A lower bound from overlapping impurity models for an 11-site piece of the triangular lattice in the attractive Hubbard model

The sites, with one orbital each, lie on a triangular grid:

   1   2       3
 4       5   6   7
   8   9      10
    11

The 14 nearest-neighbour bonds are 1–2, 5–6–7, 8–9, 1–4, 2–5, 3–6, 3–7, 4–8, 5–9, 6–10, 7–10, 8–11 and 9–11. The Hamiltonian is H = −t Σ hᵢⱼ + U Σ nᵢ↑nᵢ↓, where hᵢⱼ = Σσ (c†ᵢσ cⱼσ + h.c.) hops along a bond. Here t = 1 and U = −3, so energies are in units of t.

We bound E₀, the lowest energy of this finite lattice model with nine electrons, by writing H as small impurity models plus free electrons.

Bounds are rounded outwards (lower ones down, upper ones up). Gaps and their percentages come from the printed numbers.

The one-electron levels are −2.777, −2.342, −1.414, −1.038, 0, 0.281, 1 (twice), 1.414, 1.676 and 2.200, so nine free electrons leave an open shell, with one in the orbital at 0. The best determinant found gives −20.934 and a Lanczos vector of spin 1/2 over 152,460 determinants gives E₀ ≤ −21.957. The difference, 1.023, serves as the correlation energy.

Let P be the spin-summed density matrix of free electrons at a temperature τ. For τ = 0.7, the best of seven tried for single sites, the chemical potential is −0.37 and the occupations, each rounded from its full value, are 1.94, 1.89, 1.63, 1.44, 0.74, 0.57, 0.25 (×2), 0.14, 0.10 and 0.05. In P, site i is tied to just one other orbital, its bath fᵢ ∝ Σ Pᵢⱼcⱼ over j ≠ i. Since −3n↑n↓ = −1.5(n − 1)² − 1.5(n − 1), we take from H, for each site, the two-orbital piece −1.5(nᵢ − 1)² − vΣσ(c†ᵢσfᵢσ + h.c.) + a(nᵢ − 1) + b(Σσ f†ᵢσfᵢσ − 1), with fᵢ normalized. What remains has no interaction, and the lowest energies of all the parts add up to a lower bound, although the fᵢ overlap. A piece's lowest energy is taken over all electron numbers. Below, fᵢ is row i of 100P, rounded and without its smallest entries, for the first of the equivalent sites; v, a and b are tuned; and the slack is the piece's mean in the symmetry-averaged trial state less its bound.

sites | fᵢ ∝ | v | a | b | energy ≥ | slack
1 | 50c₄ + 49c₂ − 9c₉ − 6c₁₁ + 5c₈ + 4c₅ − 3c₆ | 0.63 | 0.09 | 0.07 | −2.2168 | 0.154
2 | 49c₁ + 47c₅ − 9c₈ + 5c₄ − 5c₇ − 5c₁₁ − 4c₃ + 4c₆ + 4c₉ − 4c₁₀ | 0.59 | 0.12 | 0.08 | −2.1501 | 0.218
3, 10 | 44c₇ + 41c₆ − 4c₂ − 3c₉ + 3c₁₀ | 0.37 | 0.19 | 0.12 | −1.8169 | 0.079
4 | 50c₁ + 44c₈ − 9c₅ + 5c₂ | 0.47 | 0.07 | 0.07 | −1.9526 | 0.265
5 | 47c₂ + 41c₉ + 37c₆ − 9c₄ + 4c₁ − 3c₇ − 2c₈ | 0.53 | 0.05 | 0.05 | −2.0485 | 0.267
6 | 46c₇ + 41c₃ + 41c₁₀ + 37c₅ + 4c₂ + 4c₉ − 3c₁ − 3c₈ − 3c₁₁ | 0.94 | −0.04 | −0.27 | −2.8021 | 0.141
7 | 46c₆ + 44c₃ + 44c₁₀ − 5c₂ − 4c₉ − 3c₅ | 0.85 | 0.04 | −0.19 | −2.6408 | 0.137
8 | 48c₁₁ + 45c₉ + 44c₄ − 9c₂ + 5c₁ − 3c₆ − 2c₅ | 0.79 | 0.07 | −0.04 | −2.5076 | 0.094
9 | 49c₁₁ + 45c₈ + 41c₅ − 9c₁ + 4c₂ + 4c₆ − 4c₇ − 3c₃ − 3c₁₀ | 0.77 | 0.07 | −0.04 | −2.4719 | 0.090
11 | 49c₉ + 48c₈ − 6c₁ − 5c₂ − 3c₆ | 0.51 | 0.18 | 0.09 | −2.0283 | 0.218

The 11 pieces add up to at least −24.4525. H's one-body matrix less theirs has eigenvalues e = −0.775, −0.421, −0.231, −0.228, −0.227, −0.225, −0.224, −0.062, 0.188, 0.353 and 0.761, and the remainder is Σ e(n − 1) over those orbitals, plus (U/2)(9 − 11) = 3. With 9 electrons Σ e(n − 1) is at least −2.446, so E₀ ≥ 3 − 2.446 − 24.4525 = −23.8985. The 11 pieces' slacks add up to 1.742, which is 90% of the 1.9415 between this and the upper bound.

With P unrounded, τ sets how far the baths reach. A piece can also be a bond with its baths (orthogonalized to it and each other), any one-body terms and tuned shares of U. Each bound is found and verified in about 0.1 s for sites and 1.0 s for bonds, and gaps are shares of the correlation energy.

τ | neighbours' share of Σ Pᵢⱼ², i ≠ j | E₀ ≥ from 11 sites | gap | E₀ ≥ from 14 bonds | gap
0.1 | 90% | −24.152 | 215% | −23.159 | 117%
0.2 | 92% | −24.063 | 206% | −23.149 | 117%
0.3 | 93% | −24.000 | 200% | −23.123 | 114%
0.5 | 96% | −23.903 | 190% | −23.049 | 107%
0.7 | 98% | −23.895 | 189% | −23.001 | 102%
1 | 99% | −23.944 | 194% | −23.003 | 102%
2 | 99.8% | −24.081 | 208% | −23.083 | 110%

Without baths, the bounds and gaps are −28.643 (654%) for sites, −26.605 (454%) for bonds, −24.683 (266%) for triples and −23.398 (141%) for connected sets of four. At best, −23.001 ≤ E₀ ≤ −21.957. At other U, the best of those temperatures give:

U | best determinant | E₀ ≤ | τ | E₀ ≥ from sites | gap | τ | E₀ ≥ from bonds | gap
−0.5 | −16.0239 | −16.0577 | 0.1 | −16.3394 | 833% | 0.1 | −16.2156 | 467%
−1 | −16.912 | −17.048 | 0.1 | −17.672 | 459% | 0.1 | −17.395 | 255%
−2 | −18.851 | −19.326 | 0.5 | −20.696 | 288% | 0.7 | −20.069 | 156%
−4 | −23.249 | −24.832 | 1 | −27.263 | 154% | 1 | −26.177 | 85%
−8 | −36.580 | −38.143 | 2 | −42.020 | 248% | 2 | −40.892 | 176%